Ground-state bootstrap of three planar rotors with ferromagnetic coupling

The angles φⱼ have period 2π, and nⱼ = −i ∂/∂φⱼ has no cut-off. H = n₁² + n₂² + n₃² + V, with
  V = −0.5 cos(φ₁ − φ₃) − 0.5 cos(φ₁ − φ₂) − 0.5 cos(φ₂ − φ₃) − 2 cos 3φ₂ + cos 3φ₃.
Bound the ground energy E₀ on both sides.

Bounds are rounded outwards (lower ones down, upper ones up). Gaps and growth factors come from the printed numbers.

The ground state is invariant under (φ₁, φ₂, φ₃) → (−φ₁, −φ₂, −φ₃). For an angle θ, write i[H, θ] = 2κm with [θ, m] = i, and V′ = i[m, V]. The stationarity of m sin tθ is the recursion 2κt⟨m cos tθ m⟩ = ⟨V′ sin tθ⟩ − ½κt³⟨cos tθ⟩. For instance, at t = 1:
  θ = φ₁ − φ₃: κ = 2, m = 0.5n₁ − 0.5n₃, V′ = 0.5 sin(φ₁ − φ₃) + 0.25 sin(φ₁ − φ₂) + 0.25 sin(φ₂ − φ₃) + 1.5 sin 3φ₃
    ⟨m cos θ m⟩ = (2 − 8⟨cos(φ₁ − φ₃)⟩ + ⟨cos(φ₁ − φ₂)⟩ + ⟨cos(φ₂ − φ₃)⟩ − 6⟨cos(φ₁ + 2φ₃)⟩ − 2⟨cos(2φ₁ − 2φ₃)⟩ − ⟨cos(2φ₁ − φ₂ − φ₃)⟩ − ⟨cos(φ₁ + φ₂ − 2φ₃)⟩ + 6⟨cos(φ₁ − 4φ₃)⟩)/32
  θ = φ₁ − φ₂: κ = 2, m = 0.5n₁ − 0.5n₂, V′ = 0.25 sin(φ₁ − φ₃) + 0.5 sin(φ₁ − φ₂) − 0.25 sin(φ₂ − φ₃) − 3 sin 3φ₂
    ⟨m cos θ m⟩ = (2 + ⟨cos(φ₁ − φ₃)⟩ − 8⟨cos(φ₁ − φ₂)⟩ + ⟨cos(φ₂ − φ₃)⟩ + 12⟨cos(φ₁ + 2φ₂)⟩ − ⟨cos(2φ₁ − φ₂ − φ₃)⟩ − 2⟨cos(2φ₁ − 2φ₂)⟩ − ⟨cos(φ₁ − 2φ₂ + φ₃)⟩ − 12⟨cos(φ₁ − 4φ₂)⟩)/32

For a real periodic F, H is the local energy ε = (H exp F)/exp F plus a positive form in the operators ∂ⱼ − ∂ⱼF. Take
  F = 0.19 cos(φ₁ − φ₃) + 0.14 cos(φ₁ − φ₂) + 0.11 cos(φ₂ − φ₃) + 0.18 cos 3φ₂ − 0.1 cos 3φ₃
  ∂₁F = −0.19 sin(φ₁ − φ₃) − 0.14 sin(φ₁ − φ₂)
  ∂₂F = 0.14 sin(φ₁ − φ₂) − 0.11 sin(φ₂ − φ₃) − 0.54 sin 3φ₂
  ∂₃F = 0.19 sin(φ₁ − φ₃) + 0.11 sin(φ₂ − φ₃) + 0.3 sin 3φ₃
  ε = −0.2586 − 0.1354 cos(φ₁ − φ₃) − 0.2409 cos(φ₁ − φ₂) − 0.3066 cos(φ₂ − φ₃) − 0.0756 cos(φ₁ + 2φ₂) + 0.057 cos(φ₁ + 2φ₃) − 0.38 cos 3φ₂ − 0.0594 cos(2φ₂ + φ₃) + 0.033 cos(φ₂ + 2φ₃) + 0.1 cos 3φ₃ + 0.0361 cos(2φ₁ − 2φ₃) + 0.0266 cos(2φ₁ − φ₂ − φ₃) + 0.0196 cos(2φ₁ − 2φ₂) + 0.0209 cos(φ₁ + φ₂ − 2φ₃) + 0.0154 cos(φ₁ − 2φ₂ + φ₃) + 0.0121 cos(2φ₂ − 2φ₃) − 0.057 cos(φ₁ − 4φ₃) + 0.0756 cos(φ₁ − 4φ₂) + 0.0594 cos(4φ₂ − φ₃) − 0.033 cos(φ₂ − 4φ₃) + 0.1458 cos 6φ₂ + 0.045 cos 6φ₃
A sum of squares proves ε ≥ −1.17, so E₀ ≥ −1.17.

At level L, an operator O combines products of up to L of V's exponentials, and of up to L − 1 with one nⱼ. Every state has ⟨O†O⟩ ≥ 0, and the ground state is stationary and has ⟨O†[H, O]⟩ ≥ 0 too. The least and greatest ⟨H⟩ that they allow bound E₀, by exactly checked semidefinite duals. The gap is from the lower bound to the best trial energy, relative to the energy gained from V, −E₀ ≈ 0.507.

L | operators | lower, from ⟨O†O⟩ alone | lower | upper | gap | seconds
1 | 14 | −1.128 | −0.695 | none | 0.37 | 0.1
2 | 88 | −0.528 | −0.5083 | 5.164 | 0.0034 | 35

Trial states give E₀ ≤ −0.276 (a product state) and E₀ ≤ −0.5066 (all |nⱼ| ≤ 9). With constraints left out at level 2:

restriction | lower | distance from the best trial energy grows by
only multiples of one term's angle | −0.528 | ×13
no product of two exponentials | −0.553 | ×27
no new operator uses φ₁ − φ₂ | −0.524 | ×10

The constraints bound other means too. The last two columns are uncertified.

mean of | certified at level 2, with ⟨H⟩ ≤ the trial energy | an optimum of ⟨O†O⟩ ≥ 0 at level 1 | product state
cos(φ₁ − φ₂) | [0.311, 0.356] | 0.53 | 0.085
cos(φ₁ − φ₃) | [0.304, 0.347] | 0.51 | 0.072
cos(φ₂ − φ₃) | [0.306, 0.361] | 0.62 | 0.083
cos 3φ₂ | [0.214, 0.232] | 0.38 | 0.22

Second-order perturbation theory gives −0.4653, which is provably too high.